One electron on the bare nuclei of C₆H₈ (SMILES C=CC(=C)C=C)

The 14 nuclei of C₆H₈ are fixed by this idealized Z-matrix, in bohr and degrees:
C1
C2 C1 2.55
C3 C2 2.75 C1 125
C4 C3 2.55 C2 117.5 C1 145
C5 C3 2.75 C2 125.5 C1 −35
C6 C5 2.55 C3 125 C2 −35
H7 C1 2.05 C2 120.5 C3 −179
H8 C1 2.05 C2 122 C3 0
H9 C2 2.05 C1 118.5 H7 −1
H10 C4 2.05 C3 122 C2 180
H11 C4 2.05 C3 122 C2 0
H12 C5 2.05 C3 116.5 C2 147
H13 C6 2.05 C5 120.5 C3 −179
H14 C6 2.05 C5 122 C3 0
One nonrelativistic electron in ℝ³ has H = −½Δ − Σ Zᵢ/rᵢ in atomic units. We enclose the deepest levels of this ion, C₆H₈⁴³⁺.

Bounds are rounded outwards (lower ones down, upper ones up). Percentages come from the printed numbers.

Near a nucleus Z, the other 13 attract by Φ + U₁ + U₂ + …, where the multipole Uₗ has the angular mean square (Mₗrˡ)²/(2l+1), so M₁ is the field. Its 1s level should be near e = −Z²/2 − Φ. Distances are shown rounded, but all sums use them unrounded.
C1: Φ = 6/2.55 + 6/4.70 + 6/6.80 + 6/5.96 + 6/6.39 + 2×1/2.05 + 1/3.96 + 1/8.59 + 1/7.30 + 1/7.61 + 1/8.19 + 1/5.78 ≈ 8.366, so e ≈ −26.366. The fields, 0.92 from C2, 0.27 from C3, 0.24 from H7, 0.24 from H8 and 9 more, combine to M₁ = 1.37; M₂ = 0.445 and M₃ = 0.209.
C2: Φ = 6/2.55 + 6/2.75 + 6/4.53 + 6/4.89 + 6/5.96 + 1/4.001 + 1/4.03 + 1/2.05 + 1/6.44 + 1/4.96 + 1/6.55 + 1/7.96 + 1/5.60 ≈ 9.893, so e ≈ −27.893. The fields, 0.92 from C1, 0.79 from C3, 0.29 from C4, 0.25 from C5 and 9 more, combine to M₁ = 1.03; M₂ = 0.523 and M₃ = 0.247.
C3: Φ = 2×6/4.70 + 2×6/2.75 + 6/2.55 + 2×1/6.55 + 2×1/5.24 + 2×1/4.10 + 2×1/4.03 ≈ 10.940, so e ≈ −28.940. The fields, 0.92 from C4, 0.79 from C2, 0.79 from C5, 0.27 from C1 and 9 more, combine to M₁ = 0.192; M₂ = 0.551 and M₃ = 0.289.
C4: Φ = 6/6.80 + 6/4.53 + 6/2.55 + 6/4.52 + 6/6.79 + 1/8.44 + 2×1/7.53 + 1/4.996 + 2×1/2.05 + 1/4.98 + 1/8.42 ≈ 8.649, so e ≈ −26.649. The fields, 0.92 from C3, 0.29 from C5, 0.29 from C2, 0.24 from H10 and 9 more, combine to M₁ = 1.49; M₂ = 0.486 and M₃ = 0.208.
C5: Φ = 6/5.96 + 6/4.89 + 6/2.75 + 6/4.52 + 6/2.55 + 1/7.96 + 1/5.60 + 1/6.55 + 1/4.94 + 1/6.43 + 1/2.05 + 1/4.001 + 1/4.03 ≈ 9.897, so e ≈ −27.897. The fields, 0.92 from C6, 0.79 from C3, 0.29 from C4, 0.25 from C2 and 9 more, combine to M₁ = 1.03; M₂ = 0.523 and M₃ = 0.247.
C6: Φ = 6/6.39 + 6/5.96 + 6/4.70 + 6/6.79 + 6/2.55 + 1/8.19 + 1/5.78 + 1/7.60 + 1/7.28 + 1/8.58 + 1/3.96 + 2×1/2.05 ≈ 8.367, so e ≈ −26.367. The fields, 0.92 from C5, 0.27 from C3, 0.24 from H13, 0.24 from H14 and 9 more, combine to M₁ = 1.37; M₂ = 0.445 and M₃ = 0.209.

Cutting space into disjoint balls and their exterior, with Neumann conditions, lowers every level. For a nucleus alone in a ball of radius d, the slopes of hydrogen's regular s and p solutions at Zd give floors, in units of Z²: C (d = 0.9) has its first two levels above −0.504×36 and −0.183×36; H (d = 0.6) has no level under −2.557. In C3's ball the others attract by at most Σ Z/(distance − 0.9) ≈ 2×6/3.80 + 2×6/1.85 + 6/1.65 + 2×1/5.65 + 2×1/4.34 + 2×1/3.20 + 2×1/3.13, which rounds up to 15.4. The exterior's potential is harmonic, so it is lowest on some ball's surface. For each ball, here are that attraction, the floors under its first two levels, and the floor under the potential on its surface.
ball | others | first | second | surface
C1, C6 | 11.4 | −29.6 | −18.0 | −18.1
C2, C5 | 13.7 | −31.9 | −20.3 | −20.4
C3 | 15.4 | −33.6 | −22.0 | −22.1
C4 | 11.8 | −30.0 | −18.4 | −18.5
H9 (the worst H) | 12.2 | −14.8 | – | −13.9
So at most 6 levels lie under ρ = −22.1, set by C3's surface, and the ground energy is at least −33.6, against −968 for the united atom.

With that count, Temple's lower bound lies about σ²/(−22.1 − e) under the energy of a trial function with variance σ². A plain 1s has σ² ≈ M₁²/Z² + 9M₂²/2Z⁴ + 45M₃²/Z⁶. The factor 1 + Σ Uₗ(1/(lZ²) + r/((l+1)Z)), over l ≤ L, cancels those multipoles and gains about 9M₁²/4Z⁴ + 15M₂²/2Z⁶ + 525M₃²/8Z⁸.
C1: σ² ≈ 1.37²/36 + 0.445²/288 + 0.209²/1037 ≈ 0.053, and with every remainder bounded it is at most 0.054, costing 0.054/4.27 = 0.013. Polarizing gains 0.0033 + 3.2×10⁻⁵ + 1.7×10⁻⁶, and leaves σ² ≤ 0.0012, 0.00018, 0.00012 for L = 1, 2, 3.
C2: σ² ≈ 1.03²/36 + 0.523²/288 + 0.247²/1037 ≈ 0.030, and with every remainder bounded it is at most 0.031, costing 0.031/5.79 = 0.0054. Polarizing gains 0.0018 + 4.4×10⁻⁵ + 2.4×10⁻⁶, and leaves σ² ≤ 0.0012, 0.00012, 4.1×10⁻⁵ for L = 1, 2, 3.
C3: σ² ≈ 0.192²/36 + 0.551²/288 + 0.289²/1037 ≈ 0.0022, and with every remainder bounded it is at most 0.0023, costing 0.0023/6.84 = 0.00034. Polarizing gains 6.4×10⁻⁵ + 4.9×10⁻⁵ + 3.3×10⁻⁶, and leaves σ² ≤ 0.0012, 9.6×10⁻⁵, 5.4×10⁻⁶ for L = 1, 2, 3.
C4: σ² ≈ 1.49²/36 + 0.486²/288 + 0.208²/1037 ≈ 0.063, and with every remainder bounded it is at most 0.064, costing 0.064/4.55 = 0.014. Polarizing gains 0.0039 + 3.8×10⁻⁵ + 1.7×10⁻⁶, and leaves σ² ≤ 0.0015, 0.00023, 0.00016 for L = 1, 2, 3.
C5: σ² ≈ 1.03²/36 + 0.523²/288 + 0.247²/1037 ≈ 0.030, and with every remainder bounded it is at most 0.031, costing 0.031/5.80 = 0.0053. Polarizing gains 0.0018 + 4.4×10⁻⁵ + 2.4×10⁻⁶, and leaves σ² ≤ 0.0012, 0.00012, 4.1×10⁻⁵ for L = 1, 2, 3.
C6: σ² ≈ 1.37²/36 + 0.445²/288 + 0.209²/1037 ≈ 0.053, and with every remainder bounded it is at most 0.054, costing 0.054/4.27 = 0.013. Polarizing gains 0.0033 + 3.2×10⁻⁵ + 1.7×10⁻⁶, and leaves σ² ≤ 0.0012, 0.00018, 0.00012 for L = 1, 2, 3.

Lehmann's method treats the 6 functions together: if (H−λ)(H−ρ) is negative on the span of m of them, m levels lie between λ and ρ. Terms between sites are bounded by Cauchy–Schwarz. This and Ritz's upper bounds take 0.9 s of interval arithmetic. The table has each level's enclosure without polarization, its widths before rounding as L grows, and the best enclosure.
level | near | L=0 | widths at L=1, 2, 3 | best | width/Φ
1 | C3 | [−28.94050, −28.94016] | 0.0002, 1×10⁻⁵, 1×10⁻⁶ | [−28.940282, −28.940280] | 2×10⁻⁵%
2 | C5 | [−27.9028, −27.8974] | 0.0002, 2×10⁻⁵, 8×10⁻⁶ | [−27.899319, −27.899310] | 9×10⁻⁵%
3 | C2 | [−27.8983, −27.8928] | 0.0002, 2×10⁻⁵, 8×10⁻⁶ | [−27.894768, −27.894759] | 9×10⁻⁵%
4 | C4 | [−26.663, −26.649] | 0.0003, 5×10⁻⁵, 3×10⁻⁵ | [−26.65302, −26.65297] | 0.0006%
5 | C6 | [−26.380, −26.367] | 0.0003, 4×10⁻⁵, 3×10⁻⁵ | [−26.37076, −26.37073] | 0.0004%
6 | C1 | [−26.379, −26.365] | 0.0003, 4×10⁻⁵, 3×10⁻⁵ | [−26.36901, −26.36897] | 0.0005%

Only the rounding of the Z-matrix makes Φ differ within {C1, C6} and {C2, C5}, which symmetry would make equivalent. The C levels spread over at least 2.57, from C3 up to C1. To more digits C4's e is in [−26.6490318, −26.6490317], so level 4 lies between 0.00393 and 0.00399 below it. The balls' −33.6 was 16% too low.